From D towards DQG, one inequality at a time: phosphorus trifluoride (PF₃), (6e, 6o)

The model geometry is C3v, with these bond lengths in Å: each P–F 1.60. Angle: F1–P–F2 97°. H is the Coulomb Hamiltonian of 6 electrons in the 6 natural orbitals of a ¹A′ CASSCF/cc-pVDZ solution, with 18 inner orbitals (12 a′, 6 a″) kept full. This finite model is defined by its integrals in double precision, and its lower bounds say nothing about the continuum.

Orbitals (Cs labels; main atomic weights; outer means beyond the valence shells):
1 (a′): σ(P–F); F 2p 66%, P 3p 26%
2 (a′): σ(P–F1); F1 2p 52%, F2/F3 2p 27%
3 (a″): σ(P–F2, P–F3); F2/F3 2p 78%, P 3p 14%
4 (a′): σ*(P–F); P 3p 37%, F 2p 22%, P 3s 19%, non-valence 15%
5 (a′), 6 (a″): partly outer

The determinant Φ with occupations |222000⟩ lies at −639.1388 hartree. E is H's lowest singlet eigenvalue, in millihartree (mEh) from there, and −E will be called the correlation energy. Starting from the D lower bound, how much does each short violated inequality of type Q or G buy?

Energy bounds are rounded outwards (lower ones down, upper ones up). The gaps and percentages that follow come from the printed numbers.

⟨H⟩ is linear in the one- and two-electron density matrices (the moments), so its minimum under conditions that every state obeys is a lower bound, here certified in interval arithmetic. The minimizing moments are called the optimum. With annihilators a, occupations n = a†a and their total N, ⟨B†B⟩ ≥ 0 for any linear combination B of monomials aa (D), a†a† (Q) or a†a (G). The moments are spin-invariant, and obey the sum rules ⟨X(N − 6)⟩ = ⟨XS_z⟩ = 0 for X = 1 or a†a.

Full CI (95 ¹A′ functions) gives a state Ψ with the leading weights |222000⟩ 0.975, |112110⟩ 0.0039, |121101⟩ 0.0039, |211101⟩ 0.0020, |202020⟩ 0.0018, |220002⟩ 0.0018 and occupations 1.984, 1.983, 1.983, 0.022, 0.014, 0.014. Ψ proves E ≤ −59.199 and is numerically exact, so a lower bound's gap to that is its own slack. D gives E ≥ −1912.1, a gap of 3130% of the correlation energy, and DQG gives E ≥ −59.458 (0.44%, in 0.05 s). Each step below finds a few monomials that expose a violation in the last optimum, imposes the condition on all their combinations (a small block of its matrix), and minimizes again. Progress is given as a share of the way from D to DQG. Moments are uncertified, and those of the D optimum include the occupations 0.954, 2.421, 2.429, 0.051, 0.072, 0.072.

Step 1. The optimum violates G on orbitals 2 [σ(P–F1)] and 3 [σ(P–F2, P–F3)]. For B = a†₃↑a₂↓, B†B = n₂↓(1−n₃↑) = n₂↓ − n₂↓n₃↑ has the mean 0.007 in Ψ, but −0.679 in that optimum. Then E ≥ −1910.6, up by 1.5, and 0.1% of the way.

Step 2. The optimum violates G on orbitals 2 [σ(P–F1)] and 3 [σ(P–F2, P–F3)]. Take B₁ = a†₃↑a₂↓ and B₂ = a†₂↑a₃↓.
rounded mean of | Ψ | after step 1
B₁†B₁ = n₂↓(1−n₃↑) = n₂↓ − n₂↓n₃↑ | 0.007 | 0.000
B₂†B₂ = (1−n₂↑)n₃↓ = n₃↓ − n₂↑n₃↓ | 0.007 | −0.198
B₁†B₂ = a†₂↓a₃↑a†₂↑a₃↓ = −a†₂↑a†₂↓a₃↓a₃↑ | −0.002 | 1.454
The last column's −0.198 for B₂ is already impossible, and the cross term makes it worse. For B = B₁ − B₂, ⟨B†B⟩ = 0.000 − 0.198 − 2×1.454 = −3.106, against 0.018 in Ψ. Then E ≥ −1876.1, up by 34.5, and 1.9% of the way.

Step 3. The optimum violates G on orbitals 1 [σ(P–F)] and 3 [σ(P–F2, P–F3)]. Take B₁ = a†₃↓a₁↓ and B₂ = a†₁↑a₃↑.
rounded mean of | Ψ | after step 2
B₁†B₁ = n₁↓(1−n₃↓) = n₁↓ − n₁↓n₃↓ | 0.009 | 0.031
B₂†B₂ = (1−n₁↑)n₃↑ = n₃↑ − n₁↑n₃↑ | 0.008 | −0.206
B₁†B₂ = a†₁↓a₃↓a†₁↑a₃↑ = a†₁↑a†₁↓a₃↓a₃↑ | 0.003 | −0.844
The last column's −0.206 for B₂ is already impossible, and the cross term makes it worse. For B = B₁ + B₂, ⟨B†B⟩ = 0.031 − 0.206 − 2×0.844 = −1.863, against 0.023 in Ψ. Then E ≥ −1871.0, up by 5.1, and 2.2% of the way.

Step 4. The optimum violates G on orbitals 1 [σ(P–F)] and 2 [σ(P–F1)]. Take B₁ = a†₁↑a₂↓ and B₂ = a†₂↑a₁↓.
rounded mean of | Ψ | after step 3
B₁†B₁ = (1−n₁↑)n₂↓ = n₂↓ − n₁↑n₂↓ | 0.005 | −0.172
B₂†B₂ = n₁↓(1−n₂↑) = n₁↓ − n₁↓n₂↑ | 0.006 | −0.269
B₁†B₂ = a†₂↓a₁↑a†₂↑a₁↓ = −a†₂↑a†₂↓a₁↓a₁↑ | −0.003 | 1.621
The last column's −0.269 for B₂ is already impossible, and the cross term makes it worse. For B = B₁ − B₂, ⟨B†B⟩ = −0.172 − 0.269 − 2×1.621 = −3.683, against 0.017 in Ψ. Then E ≥ −1488.8, up by 382.2, and 23% of the way.

Step 5. The optimum violates Q on orbital 3 [σ(P–F2, P–F3)]. For B = a†₃↑a†₃↓, B†B = (1−n₃↑)(1−n₃↓) = 1 − n₃↑ − n₃↓ + n₃↑n₃↓ has the mean 0.005 in Ψ, but −0.594 in that optimum. Then E ≥ −1455.8, up by 33.0, and 25% of the way.

Step 6. The optimum violates Q on orbitals 1 [σ(P–F)], 2 [σ(P–F1)] and 3 [σ(P–F2, P–F3)]. Take B₁ = a†₁↑a†₃↓ and B₂ = a†₂↑a†₃↓.
rounded mean of | Ψ | after step 5
B₁†B₁ = (1−n₁↑)(1−n₃↓) = 1 − n₁↑ − n₃↓ + n₁↑n₃↓ | 0.003 | 0.014
B₂†B₂ = (1−n₂↑)(1−n₃↓) = 1 − n₂↑ − n₃↓ + n₂↑n₃↓ | 0.002 | −0.037
B₁†B₂ = −(1 − n₃↓)a†₂↑a₁↑ | 0.002 | −0.461
The last column's −0.037 for B₂ is already impossible, and the cross term makes it worse. For B = B₁ + B₂, ⟨B†B⟩ = 0.014 − 0.037 − 2×0.461 = −0.945, against 0.009 in Ψ. Then E ≥ −1115.5, up by 340.3, and 43% of the way.

Step 7. The optimum violates G on orbitals 1 [σ(P–F)], 2 [σ(P–F1)] and 3 [σ(P–F2, P–F3)]. Take B₁ = a†₃↑a₁↑ and B₂ = a†₃↓a₂↓.
rounded mean of | Ψ | after step 6
B₁†B₁ = n₁↑(1−n₃↑) = n₁↑ − n₁↑n₃↑ | 0.009 | 0.093
B₂†B₂ = n₂↓(1−n₃↓) = n₂↓ − n₂↓n₃↓ | 0.009 | −0.085
B₁†B₂ = a†₁↑a₃↑a†₃↓a₂↓ = −a†₁↑a†₃↓a₃↑a₂↓ | 0.002 | −0.317
The last column's −0.085 for B₂ is already impossible, and the cross term makes it worse. For B = B₁ + B₂, ⟨B†B⟩ = 0.093 − 0.085 − 2×0.317 = −0.626, against 0.022 in Ψ. Then E ≥ −1070.7, up by 44.8, and 45% of the way.

Step 8. The optimum violates G on orbitals 1 [σ(P–F)] and 2 [σ(P–F1)]. Take B₁ = a†₁↑a₁↓ and B₂ = a†₂↑a₂↓.
rounded mean of | Ψ | after step 7
B₁†B₁ = (1−n₁↑)n₁↓ = n₁↓ − n₁↑n₁↓ | 0.005 | −0.085
B₂†B₂ = (1−n₂↑)n₂↓ = n₂↓ − n₂↑n₂↓ | 0.004 | −0.122
B₁†B₂ = a†₁↓a₁↑a†₂↑a₂↓ = a†₁↓a†₂↑a₂↓a₁↑ | −0.003 | 0.316
The last column's −0.122 for B₂ is already impossible, and the cross term makes it worse. For B = B₁ − B₂, ⟨B†B⟩ = −0.085 − 0.122 − 2×0.316 = −0.839, against 0.015 in Ψ. Then E ≥ −1025.5, up by 45.2, and 48% of the way.

Step 9. The optimum violates Q on orbitals 1 [σ(P–F)] and 2 [σ(P–F1)]. Take B₁ = a†₂↑a†₂↓ and B₂ = a†₁↑a†₂↓.
rounded mean of | Ψ | after step 8
B₁†B₁ = (1−n₂↑)(1−n₂↓) = 1 − n₂↑ − n₂↓ + n₂↑n₂↓ | 0.005 | −0.031
B₂†B₂ = (1−n₁↑)(1−n₂↓) = 1 − n₁↑ − n₂↓ + n₁↑n₂↓ | 0.003 | −0.161
B₁†B₂ = −(1 − n₂↓)a†₁↑a₂↑ | −0.002 | 0.463
The last column's −0.161 for B₂ is already impossible, and the cross term makes it worse. For B = B₁ − B₂, ⟨B†B⟩ = −0.031 − 0.161 − 2×0.463 = −1.118, against 0.012 in Ψ. Then E ≥ −917.1, up by 108.4, and 54% of the way.

Step 10. The optimum violates Q on orbitals 1 [σ(P–F)], 2 [σ(P–F1)] and 3 [σ(P–F2, P–F3)]. Take B₁ = a†₁↑a†₂↓ and B₂ = a†₃↑a†₃↓.
rounded mean of | Ψ | after step 9
B₁†B₁ = (1−n₁↑)(1−n₂↓) = 1 − n₁↑ − n₂↓ + n₁↑n₂↓ | 0.003 | 0.058
B₂†B₂ = (1−n₃↑)(1−n₃↓) = 1 − n₃↑ − n₃↓ + n₃↑n₃↓ | 0.005 | 0.047
B₁†B₂ = a₂↓a₁↑a†₃↑a†₃↓ = a†₃↑a†₃↓a₂↓a₁↑ | 0.002 | −0.522
In the last column the cross term's size exceeds the Cauchy–Schwarz limit √(0.058×0.047) = 0.052. For B = B₁ + B₂, ⟨B†B⟩ = 0.058 + 0.047 − 2×0.522 = −0.939, against 0.012 in Ψ. Then E ≥ −706.6, up by 210.5, and 65% of the way.

Some later steps, taken in the same way:
step | type | the block's lowest eigenvalue | E ≥ | of the way | gap over −E
15 | G | −0.24 | −509.5 | 76% | 761%
20 | G | −0.11 | −449.4 | 79% | 659%
30 | Q | −0.098 | −339.0 | 85% | 473%
40 | G | −0.081 | −267.4 | 89% | 352%

At step 10, withdrawing the block of step 1, 2, 3, 4, 5, 6, 7, 8, 9 or 10 would cost under 0.1, 69.3, 187.5, 243.0, under 0.1, 290.1, 62.0, 33.7, 197.8 or 210.5 mEh. After step 40, the whole matrices still have an eigenvalue of −0.41 in Q and −0.51 in G.